The saturation field of a spin-½ Heisenberg strip with one site, one triangle and five squares per cell

Each site n ∈ ℤ has a spin Sₙ of length ½ (ħ = 1), and

H = H₀ − h Sᶻ_total, with H₀ = Σₙ [2 (Sₙ·Sₙ₊₂ + Sₙ·Sₙ₊₄) − Sₙ·Sₙ₊₃].

Bracket h_sat, the least h at which the polarized state is a ground state.

Bounds are rounded outwards (lower ones down, upper ones up), but values after ≈ are rounded to the nearest.

The polarized state has ⟨H₀⟩ = 2 × 2 × 1/4 − 1/4 = 0.75 per site. A magnon (one spin lowered by a step) of momentum k costs h + T(k), with T(k) = −3 + 2 cos 2k − cos 3k + 2 cos 4k.

With u = cos k, h + T = h + 16u⁴ − 4u³ − 12u² + 3u − 3. This is h at k = 0 and h + 2 at k = π. Over all k, the largest root in h occurs at k ≈ 0.700π. Below it a magnon lowers the energy, so h_sat ≥ h₁ ≈ 6.187136.

For each spin let ν = ½ − Sᶻ and β = S⁺. Then, summing the quadratic form over sites, H = const + β†(h + T)β + V, with

V = Σₙ [2 (νₙνₙ₊₂ + νₙνₙ₊₄) − νₙνₙ₊₃].

Magnons attract through νₙνₙ₊₃, so h₁ might not suffice.

From above, H is the sum of the translates of

K = (2/3) (S₁·S₃ + S₂·S₄ + S₃·S₅) − (1/2) (S₁·S₄ + S₂·S₅) + 2 S₁·S₅ − h[(1/5) (Sᶻ₁ + Sᶻ₂ + Sᶻ₃ + Sᶻ₄ + Sᶻ₅)],

whose polarized state lies below all its states with 1, 2, 3 and 4 magnons beyond h ≈ 10.6001, 7.024, 4.683 and 2.650 respectively (no larger number needs more than the highest of these), so h_sat ≤ 10.601. Adding to K the best terms that cancel between translates gives 6.18714.

So 6.18713 ≤ h_sat ≤ 6.18714, which is within 0.00001 of h₁. The upper bound comes from K with the best terms added, by a separate certificate that is not printed.

With coupling g on Sₙ·Sₙ₊₂ + Sₙ·Sₙ₊₄, the cluster S₁…S₇ confirms each h₁ as h_sat to 0.00001:

g | h₁ | reached at
0.5 | 1.5260 | k ≈ 0.686π
1 | 3.0742 | k ≈ 0.693π
3 | 9.3069 | k ≈ 0.703π
4 | 12.4289 | k ≈ 0.704π
6 | 18.6758 | k ≈ 0.706π